Density-matrix bounds for HBeCH₂ as C–Be–H1 bends, (5e, 7o)

The model geometry is planar C2v, with these bond lengths in Å: Be–C 1.66; Be–H1 1.34; C–H2, C–H3 1.09. Angles: C–Be–H1 180°, H2–C–Be 125°. From there the angle C–Be–H1 is set to θ = 90°, 105°, 120°, 135°, 150°, 165° and 180°, the two arms turning rigidly in the molecular plane, so that the dihedral H2–C–Be–H1 is 0°. At each point H is the Coulomb Hamiltonian of 5 electrons in the 7 natural orbitals of a ²A″ CASSCF/cc-pVDZ solution, with 4 inner orbitals (4 a′) kept full. This finite model is defined by its integrals in double precision, and its lower bounds say nothing about the continuum.

Orbitals at 165° (Cs labels; main atomic weights; outer means beyond the valence shells):
1 (a′): σ(Be–C); C 2p 45%, C 2s 25%
2 (a′): σ(Be–H1); H1 1s 68%, Be 2s 13%
3 (a″): C 2pπ
4 (a′): σ*(Be–C, Be–H1); Be 2s 58%, H1 1s 22%
5 (a′): Be 2p
6 (a′): partly outer
7 (a″): partly outer C p

E(θ) is H's lowest doublet eigenvalue, in millihartree (mEh) from −54.195 hartree. The correlation energy will mean its depth below Φ, the high-spin determinant of these orbitals with most weight in that state. How do the lower bounds hold up along this path, and what do they prove about its shape?

Energy bounds are rounded outwards (lower ones down, upper ones up). The gaps and percentages that follow come from the printed numbers.

⟨H⟩ is linear in the one- and two-electron density matrices (the moments), so its minimum under conditions that every state obeys is a lower bound, here certified in interval arithmetic. The minimizing moments are called the optimum. With annihilators a, occupations n = a†a and their total N, ⟨B†B⟩ ≥ 0 for any linear combination B of monomials aa (D), a†a† (Q) or a†a (G). For aaa (T1) or a†aa (T2), the three-electron terms cancel in ⟨B†B + BB†⟩ ≥ 0. With S_z = S = 1/2, the sum rules are ⟨X(N↑ − 3)⟩ = ⟨X(N↓ − 2)⟩ = ⟨XS₊⟩ = 0 for X = 1 or a†a.

Full CI gives the trial state Ψ (²A″), which is numerically exact, so the gaps below are the lower bounds' own slack.
θ | natural occupations | weight of Φ | correlation energy | E ≤
90° | 1.98 1.95 0.99 0.04 0.02 0.01 0.01 | 0.96 | 47.8 | 37.194
105° | 1.98 1.96 0.99 0.03 0.02 0.01 0.01 | 0.97 | 44.8 | 9.206
120° | 1.98 1.96 0.99 0.03 0.02 0.01 0.01 | 0.97 | 42.7 | −10.671
135° | 1.98 1.97 0.99 0.03 0.02 0.01 0.01 | 0.97 | 41.2 | −24.797
150° | 1.98 1.97 0.99 0.02 0.01 0.01 0.01 | 0.97 | 40.3 | −34.389
165° | 1.98 1.97 0.99 0.02 0.01 0.01 0.01 | 0.97 | 39.9 | −40.064
180° | 1.98 1.97 0.99 0.02 0.01 0.01 0.01 | 0.97 | 39.8 | −41.950

Lower bounds, with each gap as a share of the correlation energy:
θ | DQ | DQG | DQG+T1 | DQG+T1+T2
90° | −22.0 (124%) | 35.900 (2.7%) | 36.571 (1.3%) | 37.176 (0.038%)
105° | −42.5 (115%) | 8.178 (2.3%) | 8.718 (1.1%) | 9.195 (0.025%)
120° | −58.5 (112%) | −11.608 (2.2%) | −11.112 (1.0%) | −10.679 (0.019%)
135° | −70.3 (110%) | −25.709 (2.2%) | −25.225 (1.0%) | −24.805 (0.019%)
150° | −76.5 (104%) | −35.323 (2.3%) | −34.821 (1.1%) | −34.397 (0.020%)
165° | −80.3 (101%) | −40.962 (2.3%) | −40.469 (1.0%) | −40.071 (0.018%)
180° | −81.7 (99.9%) | −42.822 (2.2%) | −42.337 (0.97%) | −41.956 (0.015%)
mean seconds | 0.3 | 0.5 | 0.9 | 7.4

Next is the DQG optimum, uncertified. An eigenvalue is the least value of a condition's mean square over B with coefficients of norm 1 (– if above −10⁻⁵).
θ | DQG gap | largest difference from Ψ's occupations | T1 eigenvalue | T2 eigenvalue | gap closed by T1
90° | 1.294 | 0.0030 | −0.0020 | −0.0050 | 52%
105° | 1.028 | 0.0020 | −0.0017 | −0.0048 | 53%
120° | 0.937 | 0.0016 | −0.0016 | −0.0044 | 53%
135° | 0.912 | 0.0013 | −0.0016 | −0.0037 | 53%
150° | 0.934 | 0.0012 | −0.0014 | −0.0030 | 54%
165° | 0.898 | 0.0011 | −0.0013 | −0.0029 | 55%
180° | 0.872 | 0.0011 | −0.0013 | −0.0030 | 56%

At 90°, where the DQG gap is largest in mEh, Ψ has the leading weights |2210000⟩ 0.961, |2012000⟩ 0.018, |1200110⟩ 0.0059 (digits are occupations of that point's natural orbitals, in order). The DQG optimum violates T1, for example on orbitals 3 [C 2pπ], 6 [π*(Be–C)] and 7 [outer]. For B = a₇↑a₆↑a₃↑ (braces are anticommutators), {B†, B} = n₃↑n₆↑n₇↑ + (1−n₃↑)(1−n₆↑)(1−n₇↑) = 1 − n₃↑ − n₆↑ − n₇↑ + n₃↑n₆↑ + n₃↑n₇↑ + n₆↑n₇↑ has the mean 0.0011 in Ψ, but −0.0010 in that optimum. Alone, this inequality gives E ≥ 35.908, closing 0.6% of the gap.

That optimum also violates T2, for example on orbitals 3 [C 2pπ], 4 [σ*(Be–H1)] and 7 [outer]. Take B₁ = a†₇↑a₄↑a₃↑ and B₂ = a†₄↓a₇↓a₃↑.
rounded mean of | Ψ | DQG
{B₁†, B₁} = n₃↑n₄↑(1−n₇↑) + (1−n₃↑)(1−n₄↑)n₇↑ = n₇↑ + n₃↑n₄↑ − n₃↑n₇↑ − n₄↑n₇↑ | 0.0190 | 0.0211
{B₂†, B₂} = n₃↑(1−n₄↓)n₇↓ + (1−n₃↑)n₄↓(1−n₇↓) | 0.0043 | 0.0021
{B₁†, B₂} = [n₃↑ + (1−n₃↑)]a†₄↑a†₄↓a₇↓a₇↑ = a†₄↑a†₄↓a₇↓a₇↑ | 0.0088 | 0.0090
In the last column the cross term's size exceeds the Cauchy–Schwarz limit √(0.0211×0.0021) = 0.0067. For B = B₁ − 2B₂, ⟨B†B + BB†⟩ = 0.0211 + 4×0.0021 − 4×0.0090 = −0.0065, against 0.0010 in Ψ. Alone, this 2×2 block gives E ≥ 35.905, closing 0.4% of the gap.

At 165°, Ψ has the leading weights |2210000⟩ 0.974, |2012000⟩ 0.0044, |1201001⟩ 0.0034. The DQG optimum violates T2, for example on orbitals 1 [σ(Be–C)] and 2 [σ(Be–H1)]. Take B₁ = a†₁↑a₂↓a₁↓ and B₂ = a†₂↑a₂↓a₁↓.
rounded mean of | Ψ | DQG
{B₁†, B₁} = (1−n₁↑)n₁↓n₂↓ + n₁↑(1−n₁↓)(1−n₂↓) = n₁↑ − n₁↑n₁↓ − n₁↑n₂↓ + n₁↓n₂↓ | 0.0015 | 0.0010
{B₂†, B₂} = n₁↓(1−n₂↑)n₂↓ + (1−n₁↓)n₂↑(1−n₂↓) | 0.0004 | 0.0000
{B₁†, B₂} = −[n₁↓n₂↓ − (1−n₁↓)(1−n₂↓)]a†₂↑a₁↑ = (1 − n₁↓ − n₂↓)a†₂↑a₁↑ | 0.0007 | 0.0010
In the last column B₂ has a mean square of about zero, which by Cauchy–Schwarz leaves no room for such a cross term. For B = B₁ − B₂, ⟨B†B + BB†⟩ = 0.0010 + 0.0000 − 2×0.0010 = −0.0010, against 0.0005 in Ψ. Alone, this 2×2 block gives E ≥ −40.960, closing 0.2% of the gap.

That optimum also violates T1, for example on orbitals 2 [σ(Be–H1)], 3 [C 2pπ] and 7 [partly outer C p]. For B = a₇↑a₃↑a₂↑, {B†, B} = n₂↑n₃↑n₇↑ + (1−n₂↑)(1−n₃↑)(1−n₇↑) = 1 − n₂↑ − n₃↑ − n₇↑ + n₂↑n₃↑ + n₂↑n₇↑ + n₃↑n₇↑ has the mean 0.0006 in Ψ, but −0.0006 in that optimum. Alone, this inequality gains next to nothing.

At 180°, Ψ has the leading weights |2210000⟩ 0.974, |2012000⟩ 0.0043, |2010020⟩ 0.0038. The DQG optimum violates T2, for example on orbitals 1 [σ(Be–C)] and 2 [σ(Be–H1)]. Take B₁ = a†₁↑a₂↓a₁↓ and B₂ = a†₂↑a₂↓a₁↓.
rounded mean of | Ψ | DQG
{B₁†, B₁} = (1−n₁↑)n₁↓n₂↓ + n₁↑(1−n₁↓)(1−n₂↓) = n₁↑ − n₁↑n₁↓ − n₁↑n₂↓ + n₁↓n₂↓ | 0.0015 | 0.0011
{B₂†, B₂} = n₁↓(1−n₂↑)n₂↓ + (1−n₁↓)n₂↑(1−n₂↓) | 0.0004 | 0.0000
{B₁†, B₂} = −[n₁↓n₂↓ − (1−n₁↓)(1−n₂↓)]a†₂↑a₁↑ = (1 − n₁↓ − n₂↓)a†₂↑a₁↑ | −0.0007 | −0.0010
In the last column B₂ has a mean square of about zero, which by Cauchy–Schwarz leaves no room for such a cross term. For B = B₁ + B₂, ⟨B†B + BB†⟩ = 0.0011 + 0.0000 − 2×0.0010 = −0.0009, against 0.0005 in Ψ. Alone, this 2×2 block, the better of two tried, gives E ≥ −42.819, closing 0.3% of the gap.

One point's lower bound and another's upper bound enclose E(90°) − E(180°), which the trial energies put at 79.144.
conditions | at least | at most | width over that
DQG | 35.900 − (−41.950) = 77.85 | 37.194 − (−42.822) = 80.016 | 2.7%
DQG+T1 | 36.571 − (−41.950) = 78.521 | 37.194 − (−42.337) = 79.531 | 1.3%
DQG+T1+T2 | 37.176 − (−41.950) = 79.126 | 37.194 − (−41.956) = 79.15 | 0.030%
DQG proves that 180° is the lowest of these points in this orbital space, whereas DQ cannot rule out 105°, 120°, 135°, 150° or 165°.